When does the tail 1/r⁴ + 1/r⁵ outside a hard core first bind in the s wave? Pointwise and averaged bounds

Take H = −∇² − g v(r) (ħ = 1, mass ½) in the continuum in three dimensions, with v(r) = 1/r⁴ + 1/r⁵ outside a hard core at r = 1, where the wavefunction vanishes. Bound states with ℓ = 0 appear at g = g₁, g₂, …. Write the radial function at zero energy as f/r, and bound g₁ by iterating from f₀ = 1. Compare the start 1 − 1/r⁴, and the case of ℓ = 1.

Bounds are rounded outwards (lower ones down, upper ones up), and Temple's parameter ρ is rounded down. Errors and gaps come from the printed numbers.

Let h = Gf be the bounded solution of −h″ = v f with h(1) = 0. G has a positive kernel and eigenvalues 1/gⱼ, so g₁ lies between the extremes of f/Gf for any positive f (Collatz–Wielandt). Put fₙ₊₁ = Gfₙ.

v f₀ = 1/r⁴ + 1/r⁵
f₁ = 1/4 − 1/(6r²) − 1/(12r³)
f₀/f₁ has its minimum 1/(1/4) = 4 at r = ∞, and diverges at r = 1. Indeed f₀ − 4f₁ = z²(2 + z)/3 ≥ 0, with z = 1/r.
v f₁ = 1/(4r⁴) + 1/(4r⁵) − 1/(6r⁶) − 1/(4r⁷) − 1/(12r⁸)
f₂ = 221/5040 − 1/(24r²) − 1/(48r³) + 1/(120r⁴) + 1/(120r⁵) + 1/(504r⁶)
f₁/f₂ has its minimum (1/4)/(221/5040) = 1260/221 ≈ 5.7014 at r = ∞, and has its maximum, from the slopes, (7/12)/(33/560) = 980/99 ≈ 9.8990 at r = 1. Indeed f₁ − (1260/221)f₂ = z²(1 − z)(94 + 141z + 78z² + 15z³)/1326 ≥ 0, with z = 1/r.
v f₂ = 221/(5040r⁴) + 221/(5040r⁵) − 1/(24r⁶) − 1/(16r⁷) − 1/(80r⁸) + 1/(60r⁹) + 13/(1260r¹⁰) + 1/(504r¹¹)
f₃ = 421/60480 − 221/(30240r²) − 221/(60480r³) + 1/(480r⁴) + 1/(480r⁵) + 1/(3360r⁶) − 1/(3360r⁷) − 13/(90720r⁸) − 1/(45360r⁹)
f₂/f₃ has its minimum (221/5040)/(421/60480) = 2652/421 ≈ 6.2993 at r = ∞, and has its maximum, from the slopes, (33/560)/(1537/181440) = 10692/1537 ≈ 6.9564 at r = 1. Then f₄ is found in the same way, but not written out.

G is symmetric, so aᵢ₊ⱼ = ∫₁^∞ v fᵢ fⱼ dr depends only on i + j, and each aₖ/aₖ₊₁ is a Rayleigh quotient above g₁.
a₀ = 1/3 + 1/4 = 7/12 ≈ 0.5833333
a₁ = 1/12 + 1/16 − 1/30 − 1/24 − 1/84 = 33/560 ≈ 0.05892857, a₀/a₁ = 980/99 ≈ 9.898990
a₂ = 221/15120 + 221/20160 − 1/120 − 1/96 − 1/560 + 1/480 + 13/11340 + 1/5040 = 1537/181440 ≈ 0.008471120, a₁/a₂ = 10692/1537 ≈ 6.956409
a₃ ≈ 0.001277311, a₂/a₃ = 30770740/4639741 ≈ 6.631995
a₄ ≈ 0.0001944840, a₃/a₄ = 41757669/6358043 ≈ 6.567692

Temple's inequality needs a number ρ ≤ g₂. Here Tr G = ∫₁^∞ r v (1 − 1/r) dr = 1/4 = 0.25, so g₁ ≤ a₁/a₂ ≤ 6.957 gives g₂ ≥ 1/(1/4 − 1/6.957) ≥ 9.41. With ρ = 9.41, g₁ ≥ (ρaₖ₊₁ − aₖ)/(ρaₖ₊₂ − aₖ₊₁) if the numerator is positive, and k = 2 gives about 0.00354838/0.000552783. The row for fₙ gives the extremes of fₙ₋₁/fₙ, and then Temple's lower and Rayleigh's upper bound from the unrounded moments up to a₂ₙ, each pair with its relative gap.

iterate | least ratio | greatest | gap/g₁ | Temple | Rayleigh | gap/g₁
f₁ | 4.00 | none | open | none | 6.96 | open
f₂ | 5.70 | 9.90 | 64% | 6.41 | 6.568 | 2.4%
f₃ | 6.29 | 6.96 | 10% | 6.5415 | 6.5496 | 0.12%
f₄ | 6.480 | 6.632 | 2.3% | 6.54798 | 6.548465 | 0.0074%

A validated node count gives 6.5483953 < g₁ < 6.5483954, and g₂ ≈ 26.46. Measured from the middle of that interval, the last step divided the least ratio's error by 3.8 and Rayleigh's by 17. Knowing g₂ ≥ 26.4 would raise Temple's bound at f₂ to 6.5463, and cut its error from 2.1% to 0.032%.

Starting instead from f₀ = 1 − 1/r⁴:
v f₀ = 1/r⁴ + 1/r⁵ − 1/r⁸ − 1/r⁹
f₁ = 5/24 − 1/(6r²) − 1/(12r³) + 1/(42r⁶) + 1/(56r⁷)
f₀/f₁ has its minimum 1/(5/24) = 24/5 = 4.8 at r = ∞, and has its maximum, from the slopes, 4/(53/168) = 672/53 ≈ 12.679 at r = 1. Indeed f₀ − (24/5)f₁ = z²(1 − z)(28 + 42z + 7z² + 7z³ + 3z⁴)/35 ≥ 0, with z = 1/r.
v f₁ = 5/(24r⁴) + 5/(24r⁵) − 1/(6r⁶) − 1/(4r⁷) − 1/(12r⁸) + 1/(42r¹⁰) + 1/(24r¹¹) + 1/(56r¹²)
f₂ = 1271/36960 − 5/(144r²) − 5/(288r³) + 1/(120r⁴) + 1/(120r⁵) + 1/(504r⁶) − 1/(3024r⁸) − 1/(2160r⁹) − 1/(6160r¹⁰)
f₁/f₂ has its minimum (5/24)/(1271/36960) = 7700/1271 ≈ 6.0582 at r = ∞, and has its maximum, from the slopes, (53/168)/(14323/332640) = 104940/14323 ≈ 7.3267 at r = 1. Indeed f₁ − (7700/1271)f₂ = z²(1 − z)(83958 + 125937z + 28917z² − 68103z³ − 45447z⁴ − 11130z⁵ − 7280z⁶ − 1890z⁷)/1921752 ≥ 0, with z = 1/r.
a₀ = 1/3 + 1/4 − 2/7 − 1/4 + 1/11 + 1/12 = 205/924 ≈ 0.2218615
a₁ = 279793/8648640 ≈ 0.03235110, a₀/a₁ = 1918800/279793 ≈ 6.857927
a₂ = 103163/21111552 ≈ 0.004886566, a₁/a₂ ≈ 6.620415
So a₁/a₂ gives g₁ ≤ 6.621, an error of 1.1% instead of 6.3%, and f₁/f₂ lies between 6.05 and 7.33, a gap of 20% instead of 64%.

For ℓ = 1, the radial function is f/r², −h″ + 2h′/r = v f with h(1) = 0, and aᵢ₊ⱼ = ∫₁^∞ v fᵢ fⱼ dr/r². From f₀ = 1:
v f₀ = 1/r⁴ + 1/r⁵
f₁ = 7/45 − 1/(10r²) − 1/(18r³)
f₀/f₁ has its minimum 1/(7/45) = 45/7 ≈ 6.4286 at r = ∞, and diverges at r = 1. Indeed f₀ − (45/7)f₁ = z²(9 + 5z)/14 ≥ 0, with z = 1/r.
v f₁ = 7/(45r⁴) + 7/(45r⁵) − 1/(10r⁶) − 7/(45r⁷) − 1/(18r⁸)
f₂ = 668/42525 − 7/(450r²) − 7/(810r³) + 1/(280r⁴) + 7/(1800r⁵) + 1/(972r⁶)
f₁/f₂ has its minimum (7/45)/(668/42525) = 6615/668 ≈ 9.9027 at r = ∞, and has its maximum, from the slopes, (11/30)/(1943/113400) = 41580/1943 ≈ 21.400 at r = 1. Indeed f₁ − (6615/668)f₂ = z²(1 − z)(12996 + 20216z + 11711z² + 2450z³)/240480 ≥ 0, with z = 1/r.
a₀ = 1/5 + 1/6 = 11/30 ≈ 0.3666667
a₁ = 7/225 + 7/270 − 1/70 − 7/360 − 1/162 = 1943/113400 ≈ 0.01713404, a₀/a₁ = 41580/1943 ≈ 21.39990
a₂ = 19699/16038000 ≈ 0.001228270, a₁/a₂ = 1923570/137893 ≈ 13.94973
a₃ ≈ 0.00009471359, a₂/a₃ ≈ 12.96826
a₄ ≈ 7.442318×10⁻⁶, a₃/a₄ ≈ 12.72636
Tr G² = 307/42525 ≈ 0.0072193 and g₁ ≤ a₁/a₂ ≤ 13.95 allow ρ = 21.9. Temple's quotient at f₂ is about 0.000845957/0.0000682732, so the moments give 12.39 ≤ g₁ ≤ 12.73, while f₁/f₂ lies between 9.9 and 21.4. These gaps are 2.7% and 91% of the node count's g₁ ≈ 12.62.